Delsarte–Yudin and Cohn–Woo three-point bounds for 31 axes on ℝP³ with the image-screened repulsion 1/r − 1/√(r² + 0.64)

N = 31 undirected axes in ℝ⁴ act as classical particles. Two at an angle θ have the distance r = sin θ. (As unit quaternions they are orientations of a rigid body, and θ is half the rotation angle.) The energy E sums 1/r − 1/√(r² + 0.64) over all 465 pairs, and E₀ is its minimum.

Bounds are rounded outwards (lower ones down, upper ones up). The percentages that pairs and triples leave or close come from the printed bounds, and shares of the slack are rounded so that they add up.

Write 1/r − 1/√(r² + 0.64) as f(t), with t = cos²θ. The zonal polynomials of ℝP³ are P₁ = (4t − 1)/3, P₂ = (16t² − 12t + 1)/5, P₃ = (64t³ − 80t² + 24t − 1)/7, P₄ = (256t⁴ − 448t³ + 240t² − 40t + 1)/9, … By the addition theorem, each structure factor S_k = 1 + (2/31) Σ_pairs P_k(t) is a sum of squares. For h = Σ c_k P_k,
E = 480.5 c₀ − 15.5 h(1) + Σ_pairs (f − h) + 15.5 Σ_(k≥1) c_k S_k,
so E₀ ≥ 480.5 c₀ − 15.5 h(1) if h ≤ f and c₁, c₂, … ≥ 0.

Where should h touch f? The uniform moments are ⟨t^j⟩ = 1/4, 1/8, 5/64, 7/128, … If S₁ to S_m vanished, a particle's 30 partners would have Σ t^j = 31⟨t^j⟩ − 1 = 27/4, 23/8, 91/64, 89/128, … up to j = m. Rule m, the Gauss or Radau quadrature for these sums, puts w partners at each root t of a polynomial. As f's derivatives are nonnegative, its Hermite interpolant there is an h ≤ f. Each has c_k ≥ 0, and proves E₀ ≥ 15.5 Σ w f. The last column is the rule's own 1 + Σ w P_(m+1)(t), which no real configuration can make negative. All entries are calculated from the unrounded t and w.
m | polynomial | t (w) | f(t) | lower bound | S_(m+1)
1 | 40t − 9 | 9/40 (30) | 0.2953 | 137.2 | −4.3
2 | t(54t − 23) | 0 (14.15), 0.426 (15.85) | 0.2191, 0.4123 | 149.33 | −1.8
3 | 336t² − 192t + 11 | 0.065 (19.12), 0.507 (10.88) | 0.2372, 0.4846 | 152.030 | 0.66
At m = 4, the rule has a root outside (0, 1). Rule 3 has S₅ = 3.8, S₆ = −1.3, S₇ = 1.2, S₈ = 1.2, S₉ = 1.5. Imposing S_k ≥ 0 up to k = 16 gives 152.167.

For an explicit h of degree 3, round the nodes to 0.05, 0.05, 0.5, 0.5 (doubled where h is tangent). Calculated unrounded and shown to 5 decimals, f's divided differences are
order 0: 0.23293, 0.23293, 0.47763, 0.47763
order 1: 0.2906, 0.54378, 1.00343
order 2: 0.56262, 1.02145
order 3: 1.01961
h = 0.23293 + 0.2906(t − 0.05) + 0.56262(t − 0.05)² + 1.01961(t − 0.05)²(t − 0.5)
= 0.21853 + 0.28787t − 0.04915t² + 1.01961t³
= 0.36401 + 0.61841 P₁ + 0.38293 P₂ + 0.11152 P₃.
Here f − h = (t − 0.05)²(t − 0.5)² f⁽⁴⁾(ξ)/24 ≥ 0, h(1) = 1.4769 and E₀ ≥ 152.01.

Could real particles follow rule 3? Call its shells A, B. The polynomials ℓ_a = Σ ℓ_ak P_k that are 1 on shell a and 0 on the others are 0.5808 − 1.6959 P₁, 0.4192 + 1.6959 P₁. Sums of their products would be uniform averages, so a pair in shell c, at t, would carry 31 Σ ℓ_ak ℓ_bk P_k(t)/n_k − ℓ_a(1)δ_bc − ℓ_b(1)δ_ac triangles with the other sides a and b, where n_k = 1, 9 counts harmonics. The table uses the unrounded t and ℓ.
ab on c | Gram determinant (best signs) | count
AA on A | 0.839 | 10.237
AB on A | 0.456 | 7.882
BB on A | 0.179 | 3
AA on B | 0.456 | 13.848
AB on B | 0.179 | 5.271
BB on B | 0.201 | 4.611
The counts aren't all integers.

For three distinct particles x, y, z let u = x·y, v = x·z, p = y·z − uv and q = (1 − u²)(1 − v²). The zonal polynomials of the azimuths about x become Q₀ = 1, Q₁ = p, Q₂ = (3p² − q)/2, Q₃ = (5p³ − 3pq)/2, Q₄ = (35p⁴ − 30p²q + 3q²)/8, Q₅ = (63p⁵ − 70p³q + 15pq²)/8, … Averaged over triples, for i, j of the parity of k, M_k[i, j] = 29⟨u^i v^j Q_k⟩ + ⟨u^(i+j) (1 − u²)^k⟩ is positive semidefinite, by the same addition theorem, and the Gram determinant requires q ≥ p². A semidefinite program adds this up to total degree D, and interval arithmetic verifies its bound.
D | moments | nearest shells t (w) with w > 0.06, uncertified | lower bound | seconds
12 | 33 | 0.01 (6.8), 0.11 (12.9), 0.52 (10.3) | no gain | 0.5
16 | 63 | 0.004 (4.8), 0.08 (12.7), 0.17 (2.3), 0.52 (10.2) | 152.185 | 0.9
20 | 107 | 0 (2.8), 0.05 (9.8), 0.14 (6.9), 0.36 (1), 0.52 (9.4) | 152.270 | 4.6
24 | 168 | …, 0.04 (7.8), 0.12 (8.6), 0.26 (1.2), 0.5 (6.6), 0.55 (3.2) | 152.300 | 54

The best of 1000 numerical descents has, numerically, 17 kinds of site, with t from 0 to 0.612. Its verified energy gives 152.300 ≤ E₀ ≤ 152.553. Random positions average 191.62, so the correlation energy (the amount that the upper bound saves) is 39.07. Pairs alone leave 0.99% of the correlation energy. Triples close 0% of that at D = 12, 4.7% at D = 16, 26.7% at D = 20 and 34.5% at D = 24, leaving 0.65%.

At D = 20 the gain over pairs (uncertified) falls to 86% without M₀, 31% without M₁, 25% without M₂, 5% without M₃, 55% without M₄ and 55% without M₅. It stays above 95% without q ≥ p². These tests don't cover the other constraints. At D = 24, S₁ to S₇ are 0.00026, 0.0021, 0.0054, 0.99, 2.7, 0.19, 0.21 in the relaxed optimum and 0.00040, 0.0025, 0.019, 1.2, 2.3, 0.24, 0.64 in the trial. On the trial, the certificate's slack comes from M₄ (18%), M₆ (18%), penalized triangles (17%), M₅ (15%), M₃ (13%), M₂ (7%) and smaller terms (12%). No pair's slack can exceed the gap, so interval bounds on it show that a ground state has every r ≥ 0.21.